A two-dimensional donor in a lens-shaped cavity and an electric field

Hard parabolas keep an electron to r + z < 2 and r − z < 6, with H = −½∇² − 1/r − 0.2z, in effective atomic units. Enclose E, the lowest level that is odd in y, in the continuum (y, z) plane.

Bounds are rounded outwards (lower ones down, upper ones up), as are the least and greatest ratios before they are added. Gaps come from the printed numbers.

The cavity runs from z = −3 to 1, so the free atom gives E ≥ −2/9 − 0.2.

With ξ = r + z, η = r − z and ψ = y f(ξ)g(η), r(H − ε)ψ/ψ = α(ξ) + β(η) − 1, where
  αf = −ξf″ − 1.5f′ + (−0.05ξ² − ½εξ)f,
  βg = −ηg″ − 1.5g′ + (0.05η² − ½εη)g.
For positive f and g that vanish at the wall, min α + min β ≥ 1 proves E ≥ ε, and max α + max β ≤ 1 proves E ≤ ε, since (H − ε)ψ/ψ then has one sign (Barta). Put ξ = 2t in f and η = 6t in g, with derivatives in t from now on. When a quotient's numerator and denominator are expanded in t^j(1 − t)^(n − j), it is a weighted mean of the ratios of their coefficients.

At ε = 0.68:
  αf = −½t f″ − 0.75f′ − (0.68t + 0.2t²)f, and a finite α needs f″(1) = −(3/2)f′(1),
  f = (1 − t)(74 − 25t − 7t² + 2t³) = 74 − 99t + 18t² + 9t³ − 2t⁴,
  α = (74.25 − 21.07t − 15.8t² + 9.76t³ + 0.04t⁴ − 0.4t⁵)/(74 − 25t − 7t² + 2t³),
  with ratios 74.25/74 ≈ 1.00338, 350.18/345 ≈ 1.01501, 642.42/633 ≈ 1.01488, 578.44/571 ≈ 1.01303, 259.13/253 ≈ 1.02423, 46.78/44 ≈ 1.06318.
  15βg = −2.5t g″ − 3.75g′ − (30.6t − 27t²)g, and a finite β needs g″(1) = −(3/2)g′(1),
  g = (1 − t)(5 + 4t − 6t² − 3t³ + 6t⁴ − 2t⁵) = 5 − t − 10t² + 3t³ + 9t⁴ − 8t⁵ + 2t⁶,
  β = (3.75 − 24.25t + 62.6t² − 63.4t³ + 124.8t⁴ − 264.6t⁵ + 223.2t⁶ − 54t⁷)/[15(5 + 4t − 6t² − 3t³ + 6t⁴ − 2t⁵)],
  with ratios 3.75/75 ≈ 0.05000, 2/585 ≈ 0.00342, −4.15/1845 ≈ −0.00225, 17.1/3030 ≈ 0.00564, 143.45/2835 ≈ 0.05060, 70.4/1545 ≈ 0.04557, 8.55/465 ≈ 0.01839, 8.1/60 ≈ 0.13500.
Since 1.0033 − 0.0023 > 1, E ≥ 0.68.

At ε = 0.73:
  αf = −½t f″ − 0.75f′ − (0.73t + 0.2t²)f,
  f = (1 − t)(80 − 25t − 10t² + 3t³) = 80 − 105t + 15t² + 13t³ − 3t⁴,
  α = (78.75 − 17.15t − 24.75t² + 12.3t³ − 0.19t⁴ − 0.6t⁵)/(80 − 25t − 10t² + 3t³),
  with ratios 78.75/80 ≈ 0.98438, 376.6/375 ≈ 1.00427, 694.15/690 ≈ 1.00601, 622.65/623 ≈ 0.99944, 275.31/276 ≈ 0.99750, 48.36/48 ≈ 1.00750.
  βg = −(1/6)t g″ − 0.25g′ − (2.19t − 1.8t²)g,
  g = (1 − t)(9 + 11t − 16t² − 2t³ + 9t⁴ − 3t⁵) = 9 + 2t − 27t² + 14t³ + 11t⁴ − 12t⁵ + 3t⁶,
  β = (−0.5 + 2.29t − 10.39t² + 19.34t³ − 4.92t⁴ − 23.31t⁵ + 22.77t⁶ − 5.4t⁷)/(9 + 11t − 16t² − 2t³ + 9t⁴ − 3t⁵),
  with ratios −0.5/9 ≈ −0.05556, −1.21/74 ≈ −0.01635, −7.15/239 ≈ −0.02992, −15.76/398 ≈ −0.03960, −3.16/376 ≈ −0.00840, −2.08/206 ≈ −0.01010, −2.96/62 ≈ −0.04774, −0.12/8 ≈ −0.01500.
Since 1.0075 − 0.0084 < 1, E ≤ 0.73.

Polynomials fitted to flatten α and β do better, and are checked exactly. Numerical solutions guide the fits and each ε. The ranges are taken at ε ≈ E, and gaps are relative to the rise 0.928 above the free level. Degree 2 gave no enclosure.
degree | range of α | range of β | lower | upper | relative gap | seconds
3 | 0.084 | 0.53 | 0.55 | 1.23 | 0.73 | 0.2
4 | 0.0084 | 0.053 | 0.677 | 0.731 | 0.058 | 0.1
6 | 5.2e-5 | 0.0060 | 0.7035 | 0.7085 | 0.0054 | 0.1
8 | 1.8e-7 | 2.0e-4 | 0.70584 | 0.70601 | 1.8e-4 | 0.2
11 | 1.8e-11 | 4.8e-7 | 0.70592774 | 0.70592814 | 4.3e-7 | 0.2
15 | 4.2e-15 | 1.2e-11 | 0.705927940563 | 0.705927940575 | 1.3e-11 | 0.2
α and β approach the separation constants 1.0049 and −0.0049 (uncertified).

Varying the coefficient of z:
coefficient of z | lower | upper
0.2 | 0.28727 | 0.28728
0 | 0.50965 | 0.50966
−0.2 | 0.70592 | 0.70593
−0.4 | 0.87639 | 0.87640
E is concave in that coefficient, so at −0.2 the chords give −0.99 ≤ ⟨z⟩ ≤ −0.85.